From density inequalities to an energy bound: Er²²⁺

Er²²⁺ (palladium-like erbium) has 46 electrons and a fixed nucleus, with H = Σᵢ(−½∇ᵢ² − 68/rᵢ) + W (continuum, nonrelativistic, atomic units), where W sums 1/rᵢⱼ over 1035 pairs. A state with density ρ has kinetic energy T ≥ K∫ρ^(5/3) with K = 2.235 (Lieb–Thirring, with Frank, Hundertmark, Jex and Nam's constant), and ⟨W⟩ ≥ D(ρ) − C∫ρ^(4/3) with C = 1.68 (Lieb–Oxford), where D is the Hartree energy. Use them to bound Er²²⁺'s lowest energy E.

Bounds are rounded outwards (lower ones down, upper ones up). Gaps and percentages come from the printed numbers.

The Hartree–Fock determinant [Kr] 4d¹⁰ ¹S gives E ≤ −12310. It has T = 12311 against K∫ρ^(5/3) = 9106, and a repulsion 239 below its Hartree energy against the allowance C∫ρ^(4/3) = 519 (ρ spherically averaged). So Lieb–Thirring gives away 3205, or 26% of T, and Lieb–Oxford 280.

Without W, Lieb–Thirring gives E ≥ −1.471 × 68² × 46^(1/3) ≥ −24372, where the exact shells give −68²(2/2 + 8/8 + 18/18 + 18/32) ≥ −16473. To keep W, use D(ρ) ≥ ∫Vρ − D(σ), which drops D(ρ − σ) ≥ 0. Here σ is a sum of Gaussians of charges q and radii a, with the potential V = Σq erf(r/a)/r. Then E ≥ 46μ − D(σ) + ∫min[Kρ^(5/3) − Cρ^(4/3) − (68/r − V + μ)ρ], minimized over ρ at each point. With (q, a) = (0.73, 0.0064), (4.3, 0.031), (14, 0.097), (26.8, 0.27) and μ = −33, E ≥ −19113. That is still 2640 below the bare shells.

Instead, apply Lieb–Thirring only to a share ε of T, just to tame the concave term, and keep the rest exact. As f(ρ) = εKρ^(5/3) − Cρ^(4/3) ≥ −C²ρ/(4εK), that costs about εT + 46C²/(4εK) = 12311ε + 14.5/ε, which suggests ε ≈ 0.034. The full bound is best at ε = 0.034, which leaves 46 electrons in h = −0.483∇² − 68/r + V − C²/(0.136K), a shift of about 9.29. Then (q, a) = (1.3, 0.013), (5, 0.051), (16.1, 0.14), (23.8, 0.42) gives D(σ) ≤ 3818.15 (the unrounded sum of self-energies near 51.9, 196, 739, 538 and cross terms near 139, 168, 83.1, 610, 317, 977) and, per electron, the lower bounds 1s² −2040.90, 2s² −352.40, 2p⁶ −336.99, 3s² −102.75, 3p⁶ −95.90, 3d¹⁰ −83.11, 4s² −43.40, 4p⁶ −40.63, 4d¹⁰ −35.68, so E ≥ −9107.92 − 3818.15 ≥ −12927.

A better line under f is a tangent to its convex envelope g, taken at the local value of σ: f(ρ) ≥ g(σ) + g′(σ)(ρ − σ). For ε = 0.047, g = f above ρ = (C/(2εK))³ = 511, where the determinant has about 12 electrons. Now h = −0.4765∇² − 68/r + V + g′(σ), with (q, a) = (0.16, 0.0065), (1.2, 0.015), (5.1, 0.053), (16.1, 0.14), (23.7, 0.42). The tables give its terms at a few radii (adding V's parts as rounded), and then its filled levels beside the unscreened ones.

r | σ | V | g′(σ)
0.01 | 57800 | 16 + 79 + 107 + 130 + 64 = 396 | 175
0.02 | 17200 | 8 + 56 + 104 + 129 + 64 = 361 | 58.8
0.05 | 3510 | 3 + 24 + 83 + 124 + 63 = 297 | 6.39
0.1 | 862 | 2 + 12 + 51 + 111 + 62 = 238 | −5.46
0.2 | 183 | 0.8 + 6.0 + 25.5 + 77.0 + 59.2 = 168.5 | −6.72
0.5 | 13.9 | 0.3 + 2.4 + 10.2 + 32.2 + 43.0 = 88.1 | −6.72
1 | 0.198 | 0.2 + 1.2 + 5.1 + 16.1 + 23.7 = 46.3 | −6.72

subshell | electrons | −68²/(1.906n²) | determinant's orbital energy | level ≥
1s | 2 | −2426 | −2005 | −1970.68
2s | 2 | −607 | −348 | −344.28
2p | 6 | −607 | −333 | −331.13
3s | 2 | −270 | −97.9 | −99.67
3p | 6 | −270 | −91.0 | −93.47
3d | 10 | −270 | −78.2 | −81.56
4s | 2 | −152 | −37.0 | −40.83
4p | 6 | −152 | −34.0 | −38.24
4d | 10 | −152 | −28.6 | −33.47

With D(σ) ≤ 3839.44 (the unrounded sum of self-energies near 1.57, 38.3, 196, 739, 534 and cross terms near 13.3, 17.2, 20.7, 10.2, 125, 155, 76.4, 619, 322, 973) and ∫[σg′(σ) − g(σ)] ≤ 146.43, E ≥ −8838.26 − 3839.44 − 146.43 ≥ −12825. Other shares, with σ refitted, give:

ε | constant shift: E ≥ | tangent: E ≥ | gain
0.01 | −13648 | −13648 | none
0.02 | −13047 | −13028 | 19
0.09 | −13430 | −12913 | 517
0.2 | −15165 | −13299 | 1866

Evaluating each step in the determinant splits the gap (uncertified):

step | constant, ε = 0.034 | tangent, ε = 0.047
Lieb–Oxford | 280 | 280
Lieb–Thirring on εT | 109 | 151
replacing f by a line | 218 | 76
D(ρ − σ) | 1 | 1
the rest (orbital relaxation, mesh and rounding) | 9 | 7

The pointwise, constant and tangent bounds miss the determinant by 55%, 5.0% and 4.2% of its energy. In the last, Lieb–Oxford causes 54% of the gap. The bound −12825 closes 88% of the bare shells' gap. Onsager's smearing, which needs no share of T, gives the best bound, E ≥ −12537. The pointwise, constant and tangent bounds took 0.6, 1 and 6 seconds, but the constant one started from the σ of Onsager's bound, which took 5.